Glauber dynamics of a lattice gas on the Shastry–Sutherland lattice

Every site of the Shastry–Sutherland lattice (each site has 4 axial bonds and 1 diagonal bond) has a particle (●) or none (○). A configuration's weight has a factor 2 per axial bond with both ends occupied, 0 per diagonal bond with both ends occupied and 1/8 per particle. At rate 1 each site is redrawn given the rest. Bound the generator's least nonzero decay rate Δ, for all large periodic systems whose sides are multiples of 6 cells.

All bounds and ranges are rounded outwards (lower limits down, upper ones up). The percentage width comes from the printed bounds.

Dobrushin's bound. A one-site difference between two coupled copies heals at rate 1. It spreads to a neighbour no faster than its influence, the total variation by which it changes that neighbour's law. So Δ ≥ 1 − Σ influence. Throughout, outside neighbours are treated as independent, even if shared or adjacent, which only adds cases. A site's law, as one neighbour (the partner) changes, with one row for each value of its odds:
other neighbours | odds ●:○ without the partner | P(●) if the partner is ●, ○ | influence
axial bond:
axial ●●●, diagonal ● | 0:1 | 0, 0 | 0
axial ●●●, diagonal ○ | 1:1 | 2/3, 1/2 | 1/6
axial ●●○, diagonal ○ | 1:2 | 1/2, 1/3 | 1/6
axial ●○○, diagonal ○ | 1:4 | 1/3, 1/5 | 2/15
axial ○○○, diagonal ○ | 1:8 | 1/5, 1/9 | 4/45
diagonal bond:
axial ●●●● | 2:1 | 0, 2/3 | 2/3
axial ●●●○ | 1:1 | 0, 1/2 | 1/2
axial ●●○○ | 1:2 | 0, 1/3 | 1/3
axial ●○○○ | 1:4 | 0, 1/5 | 1/5
axial ○○○○ | 1:8 | 0, 1/9 | 1/9
Here 1 − (4·1/6 + 1·2/3) is −1/3, so it fails.

Pairs. Minus the generator is a sum H of projectors hₓ = 1 − (conditional average over site x), which commute unless adjacent, so H² ≥ H + Σ{h,h′} over bonds. Also {h,h′} ≥ −c(h + h′), with c the two sites' maximal correlation given the rest. The largest distinct values:
bond | their odds without each other | joint weights | c²
axial | 1:1, 1:1 | [[2,1], [1,1]] | 1²/(3·2·3·2) = 1/36
diagonal | 2:1, 2:1 | [[0,2], [2,1]] | 4²/(2·3·2·3) = 4/9
So the largest c on each bond equals the largest influence, and this gains nothing on Dobrushin.

The coefficient of h may depend on the other sites, which h leaves alone. An exact check shows {h,h′} + ah + a′h′ ≥ 0 with these a, listed by the site's odds without its partner, for partner ●, ○ (a dash where h vanishes):
axial bond: 1:1 → 1, 0.074; 1:2 → 0.09, 0.232; 1:4 → 0.024, 0.209; 1:8 → 0.019, 0.183
diagonal bond: 2:1 → –, 0.951; 1:1 → –, 0.501; 1:2 → –, 0.334; 1:4 → –, 0.201; 1:8 → –, 0.112
Over its bonds, a site's a add up to 0.074 + 3·0.09 + 0.501 = 0.845 amid axial ●●●○, diagonal ○; 2·0.232 + 2·0.024 + 0.334 = 0.846 amid axial ●●○○, diagonal ○; 3·0.209 + 0.019 + 0.201 = 0.847 amid axial ●○○○, diagonal ○; 4·0.183 + 0.112 = 0.844 amid axial ○○○○, diagonal ○. Leaving out cases in which two neighbours exclude each other, the largest possible sum is 0.847, so Δ ≥ 0.153.

Clusters. A semidefinite program shares the products in H² among the bonds and the connected sets of k sites, so that each set's Σb{h,h′} + Σah is ≥ 0 for every boundary. Then Δ ≥ 1 − Σa, summed over the sets that contain a site, amid neighbours that do not exclude each other.
k | shapes | boundary cases | Δ ≥ (each a constant) | Δ ≥ (each a depends on the neighbours) | unknowns in the latter | seconds
2 | 2 | 29 | fails (≈ −0.33) | 0.156 | 13 | 0.02
3 | 3 | 228 | 0.294 | 0.614 | 72 | 0.1
4 | 9 | 1606 | 0.374 | 0.634 | 237 | 5
Without the positive products of non-neighbours, k = 4 gives 0.628.

Upper bound. Δ ≤ ⟨H²⟩/⟨H⟩ for any test function. Take Σεₓuₓ, with u = 1, 0 on ●, ○ and ε having phases in multiples of π/3 whose differences have mean cosine 1/2 on axial bonds and −1/2 on diagonal bonds (averaging over the pattern's symmetric images gives every such bond that mean). With dₓ = hₓuₓ, the ratio is 1 + 2Σ_bonds Re(ε*ε′)⟨dd′⟩/Σ_sites |ε|²⟨d²⟩. Each average lies between its extremes over all boundary conditions of a surrounding patch:
patch | ⟨d²⟩ | ⟨dd′⟩ axial | ⟨dd′⟩ diagonal | Δ ≤
9 sites (0.02 s) | 0.078 to 0.143 | −0.0151 to −0.005 | 0.0127 to 0.0386 | 0.886
14 sites (0.05 s) | 0.091 to 0.131 | −0.0125 to −0.006 | 0.0127 to 0.0284 | 0.860
20 sites (0.6 s) | 0.106 to 0.118 | −0.0108 to −0.0071 | 0.0176 to 0.0214 | 0.806
Per cell, the last is 1 + (−8·0.0071 − 2·0.0176)/(4·0.118). So 0.634 ≤ Δ ≤ 0.806, a width of 21% of the upper bound.